Temple's bound by hand for the lowest S level of charges −1, −2, +4 with masses 5, 1, ∞

Particles 1, 2 and 3 have charges −1, −2, +4 and masses 5, 1, ∞, and move in continuous space. With ħ = 1,
H = p₁²/10 + p₂²/2 − 4/r₁ − 8/r₂ + 2/r₁₂,
where r₁ and r₂ are measured from particle 3.
The S sector has L = 0 and even parity. Its continuum starts at E∞ = −40, the 1s energy of the pair (1, 3). Enclose its lowest level E₁ with a single exponential, relative to the binding energy B = E∞ − E₁.

Bounds are rounded outwards (lower ones down, upper ones up). Gaps and the final percentages come from the printed numbers.

The next level. Removing the positive term 2/r₁₂ lowers the first levels to −72 (1s1s), −48 (1s2s) and −392/9 (1s3s). On 1s1s and 1s2s, r₁₂ has the matrix D ≈ [0.2053, −0.06641; −0.06641, 0.7547], and by Cauchy–Schwarz 1/r₁₂ is at least the operator that is D⁻¹ on them and 0 elsewhere (Bazley's projection). Adding 2D⁻¹ to their energies gives [−61.973, 0.882; 0.882, −45.272], with eigenvalues −62.02 and −45.23. 1s3s and the higher states stay put, so, rounding down, E₂ ≥ −45.3. With no level in between, (H − E₁)(H + 45.3) ≥ 0, which is Temple's E₁ ≥ ⟨H⟩ − σ²/(−45.3 − ⟨H⟩) for a state with ⟨H⟩ < −45.3 and variance σ².

An uncorrelated function. Take φ = exp(−20r₁ − 7r₂), with θᵢ the angle at particle i:
Hφ/φ = −64.5 − 1/r₂ + 2/r₁₂.
Here ⟨1/r₂⟩ = 7 and ⟨1/r₁₂⟩ ≈ 6.181, so ⟨H⟩ ≈ −64.5000 − 7.0000 + 12.3620 = −59.138. Also ⟨1/r₁₂²⟩ ≈ 68.25, ⟨1/r₂²⟩ = 98 and ⟨1/(r₂r₁₂)⟩ = 46060/729. The covariances of 1/r₂ and 1/r₁₂ are
[49.00, 19.92; 19.92, 30.05].
Weighted by the coefficients in Hφ/φ, the diagonal gives 49.0 + 120.2 and the cross terms −79.7, so σ² ≈ 89.5. Subtracting 89.5/13.838 gives −65.61 ≤ E₁ ≤ −59.138.

A correlated function. Take φ = exp(−20r₁ − 8r₂ + 1.3r₁₂):
Hφ/φ = −73.014 + 0.44/r₁₂ + 5.2 cos θ₁ + 10.4 cos θ₂.
Here ⟨1/r₁₂⟩ ≈ 5.80917, ⟨cos θ₁⟩ ≈ 0.355459 and ⟨cos θ₂⟩ ≈ 0.888646, so ⟨H⟩ ≈ −73.01400 + 2.55603 + 1.84839 + 9.24192 = −59.36766, which rounds up to −59.3676. The covariances of 1/r₁₂, cos θ₁ and cos θ₂ are
[25.5, −0.207, −0.517; −0.207, 0.292, −0.0258; −0.517, −0.0258, 0.0515].
Weighted by the coefficients in Hφ/φ, the diagonal gives 4.94 + 7.90 + 5.57 and the cross terms −8.47, so σ² ≈ 9.94. Subtracting 9.94/14.0676 gives −60.075 ≤ E₁ ≤ −59.3676.

For scale, a separate calculation with 126 Hylleraas terms gives −59.48178 ≤ E₁ ≤ −59.48150, whose upper end gives B ≈ 19.5. These are several choices of exp(−αr₁ − βr₂ + γr₁₂), some tuned on a coarse grid:
choice | α, β, γ | E₁ ≤ | σ² | E₁ ≥ | gap/B
hydrogenic | 20, 8, 0 | −58.239 | 146 | −69.6 | 0.58
tuned for ⟨H⟩ at γ = 0 | 19.5, 6.5, 0 | −59.271 | 95.8 | −66.13 | 0.35
tuned for Temple at γ = 0 | 20, 7, 0 | −59.138 | 89.5 | −65.61 | 0.33
tuned for ⟨H⟩ | 19.5, 7, 0.6 | −59.409 | 38.37 | −62.13 | 0.14
tuned for Temple | 20, 8, 1.3 | −59.3676 | 9.94 | −60.075 | 0.036
exact cusps | 20, 8, 5/3 | −59.319 | 17.08 | −60.538 | 0.063

One more term, ψ = (1 + t f) exp(−20r₁ − 8r₂ + 1.3r₁₂), with t chosen for the lower bound:
f | t | E₁ ≤ | σ² | E₁ ≥ | gap/B
r₁₂² | −0.56 | −59.2809 | 9.72 | −59.977 | 0.036
r₁r₂ cos θ₃ | 2.7 | −59.419 | 4.67 | −59.750 | 0.017
r₂ | 0.09 | −59.386 | 9.38 | −60.052 | 0.034
r₂² | 0.9 | −59.3888 | 8.87 | −60.019 | 0.032
(r₁₂ − r₂) | −0.078 | −59.379 | 9.47 | −60.052 | 0.035
The table leaves out f = r₁₂, (r₁ − r₂)², r₁r₂ and r₁, each of which removes under 3% of the lower bound's error. For f = r₁r₂ cos θ₃, in Lehmann's form, E₁ ≥ −45.3 + ‖(H + 45.3)ψ‖²/⟨ψ|H + 45.3|ψ⟩ ≈ −45.3 − (207.84 − 3.2438t + 0.50951t²)/(14.068 + 0.0094840t − 0.0080579t²), which at t = 2.7 is at least −59.750.

Measured from −59.48150, that function's upper bound is 0.32% of B higher and its lower bound 1.4% lower, against 64% without repulsion. Bazley's small matrix itself gives E₁ ≥ −62.1, which is 13% lower.